Valence bonds for a Heisenberg magnet on a hexagon

Site i has spin sᵢ and spin vector Sᵢ (ħ = 1). Enclose the lowest level E₀ of total spin 0, for
  (a) H = 2S₁·S₂ + 2S₁·S₆ + 2S₂·S₃ + 2S₃·S₄ + 2S₄·S₅ + 3S₅·S₆, with all spins 1/2
  (b) H = S₁·S₂ + 2S₁·S₆ + 2S₂·S₃ + 2S₃·S₄ + S₄·S₅ + 2S₅·S₆, with all spins 1/2
  (c) H = 3S₁·S₂ + 3S₁·S₆ + S₂·S₃ + 3S₃·S₄ + 3S₄·S₅ + S₅·S₆, with all spins 1/2

Bounds, including those on percentages, are rounded outwards (lower ones down, upper ones up). Percentages come from the rounded numbers as printed.

(a) Let (i j) be the singlet ↑ᵢ↓ⱼ − ↓ᵢ↑ⱼ. A basis is a = (1 2)(3 4)(5 6), b = (1 6)(2 3)(4 5), c = (1 2)(3 6)(4 5), d = (1 4)(2 3)(5 6), e = (1 6)(2 5)(3 4). The operator Tᵢⱼ = ½ − 2Sᵢ·Sⱼ is 1 minus the swap, and crossed bonds reduce by (1 3)(2 4) = (1 2)(3 4) + (1 4)(2 3). It turns a, b, c, d, e into
  T₁₂: 2a, −c, 2c, −a, −a
  T₁₆: −e, 2b, −b, −b, 2e
  T₂₃: −d, 2b, −b, 2d, −b
  T₃₄: 2a, −e, −a, −a, 2e
  T₄₅: −c, 2b, 2c, −b, −b
  T₅₆: 2a, −d, −a, 2d, −a
Here H = 13/4 + K/2 with K = −2T₁₂ − 2T₁₆ − 2T₂₃ − 2T₃₄ − 2T₄₅ − 3T₅₆, and
  Ka = −14a + 2c + 2d + 2e
  Kb = −12b + 2c + 3d + 2e
  Kc = 5a + 4b − 8c
  Kd = 4a + 4b − 10d
  Ke = 5a + 4b − 8e

The characteristic polynomial is x⁵ + 52x⁴ + 1012x³ + 9136x² + 37552x + 53632 = (x + 8)(x⁴ + 44x³ + 660x² + 3856x + 6704). At x = −18.76 − u, x⁴ + 44x³ + 660x² + 3856x + 6704 is u⁴ + 31.04u³ + 295.3056u² + 860.83…u + 0.957…, which has no zero for u ≥ 0, and at x = −18.75 it has the other sign, about −7.62. The factor x + 8 vanishes at −8. So the lowest root lies between −18.76 and −18.75. Hence −6.13 ≤ E₀ ≤ −6.125. The best single pairing, (1 2)(3 4)(5 6), has −21/4, so resonance supplies between 14% and 15% of E₀.

(b) Here H = 5/2 + K/2 with K = −T₁₂ − 2T₁₆ − 2T₂₃ − 2T₃₄ − T₄₅ − 2T₅₆, and
  Ka = −10a + c + 2d + 2e
  Kb = −10b + c + 2d + 2e
  Kc = 4a + 4b − 4c
  Kd = 3a + 3b − 8d
  Ke = 3a + 3b − 8e

The characteristic polynomial is x⁵ + 40x⁴ + 596x³ + 4080x² + 12480x + 12800 = (x + 2)(x + 8)(x + 10)(x² + 20x + 80). The lowest root is −10 − 2√5 ≈ −14.4721. Hence E₀ = −5/2 − √5 ≈ −4.7361. The best single pairing, (1 2)(3 4)(5 6), has −15/4, so resonance supplies about 21% of E₀.

(c) Here H = 7/2 + K/2 with K = −3T₁₂ − 3T₁₆ − T₂₃ − 3T₃₄ − 3T₄₅ − T₅₆, and
  Ka = −14a + 3c + d + 3e
  Kb = −14b + 3c + d + 3e
  Kc = 4a + 4b − 12c
  Kd = 6a + 6b − 4d
  Ke = 4a + 4b − 12e

The characteristic polynomial is x⁵ + 56x⁴ + 1160x³ + 10888x² + 44352x + 56448 = (x + 12)(x + 14)(x³ + 30x² + 212x + 336). At x = −20.43 − u, x³ + 30x² + 212x + 336 is −(u³ + 31.29u² + 238.3547u + 0.786…), and at x = −20.42 it is about 1.59. The factor x + 14 vanishes at −14 and x + 12 vanishes at −12. So the lowest root lies between −20.43 and −20.42. Hence −6.715 ≤ E₀ ≤ −6.71. The best single pairing, (1 6)(2 3)(4 5), has −21/4, so resonance supplies between 21% and 22% of E₀.